Quantum Max Cut on a graph with 8 vertices and 12 edges

On 8 qubits, hᵢⱼ = (1 − SWAPᵢⱼ)/2 projects on a singlet. Bound the top eigenvalue λ of Σ hᵢⱼ over the 12 edges 1–2, 1–6, 2–3, 2–6, 3–4, 3–8, 4–5, 4–6, 5–6, 6–7, 6–8, 7–8.

Bounds are rounded outwards (lower ones down, upper ones up). Percentages come from the printed bounds, and the share of λ that the matching achieves is rounded down.

Any state's score bounds λ from below. A maximum cut, {1,2,4,5,7,8} | {3,6}, misses 1–2, 4–5, 7–8, and scores 9/2 as a product state. Singlets on the matching 1–2, 3–8, 4–5, 6–7 leave 1/4 on the other edges, and score 4 + 8/4 = 6.

From above, a star of d edges has Σh ≤ (d+1)/2, so the positive parts of 2⟨h⟩ − 1 form a fractional matching. Its dual, yᵢ + yⱼ ≥ 1 with y = 1 on {2,4,6,8} (0 elsewhere), gives λ ≤ (12 + 4)/2 = 8.

Squares of Hermitian operators are nonnegative, and expand by h² = h and {hᵢⱼ, hᵢₖ} = (hᵢⱼ + hᵢₖ − hⱼₖ)/2. Images are under the 6 symmetries generated by (4 8)(5 7) and (1 5)(2 4).
  (2 − (h₂₃ + h₃₄ + h₃₈))² = 4 − 2(h₂₃ + h₃₄ + h₃₈) − 0.5(h₂₄ + h₂₈ + h₄₈), weight 3
  (3 − 2(h₁₂ + h₁₆ + h₂₆))² = 9 − 6(h₁₂ + h₁₆ + h₂₆), weight 1, 3 images
The weighted sum is ≥ 0, with constant 3×4 + 3×9 = 39. Dropping non-edges, each coefficient of −h should reach 6:
  1–2, 4–5, 7–8: 6
  1–6, 5–6, 6–7: 6
  2–3, 3–4, 3–8: 3×2 = 6
  2–6, 4–6, 6–8: 6
So λ ≤ 39/6 = 6.5.

Diagonalization certifies 6.34683 ≤ λ ≤ 6.34684. Measured from the lower end, the stars are 26% off and these squares 2.4%. At level k of a hierarchy, a semidefinite program finds the best sum of squares of degree-k polynomials in Paulis or swaps:
  Pauli level 1 (9 moments): λ ≤ 8.6251, 36% off
  swap level 1 (53 moments): λ ≤ 6.4345, 1.4% off
  Pauli level 2 (53 moments): λ ≤ 6.3635, 0.26% off
  swap level 1 plus products of two edges (102 moments, 0.1 s): λ ≤ 6.34684, <0.001% off

Uncertified ⟨h⟩ at swap level 1 (in brackets, the top eigenstate), for one edge of each symmetry class: 0.65 (0.76) on 1–2, 0.54 (0.63) on 1–6, 0.65 (0.63) on 2–3, 0.30 (0.09) on 2–6.

Total spin 4 scores 0. For each lower total spin S, the top eigenvalue, and its bound from swap level 1 with ⟨hS²⟩ = S(S+1)⟨h⟩ imposed:
  S = 3, irrep [7,1], dimension 8 − 1 = 7: x/2 ≈ 3.589, where x³ − 14x² + 59x − 72 = 0; bound 3.589
  S = 2, irrep [6,2], dimension 28 − 8 = 20: 5.581; bound 5.588
  S = 1, irrep [5,3], dimension 56 − 28 = 28: 6.126; bound 6.289
  S = 0, irrep [4,4], dimension 70 − 56 = 14: x/2 ≈ 6.347, where x⁴ − 36x³ + 473x² − 2686x + 5550 = 0; bound 6.399
Only S = 0 has a bound reaching λ.

By the printed squares alone, the matching achieves 6/6.5 ≥ 92.3% of λ.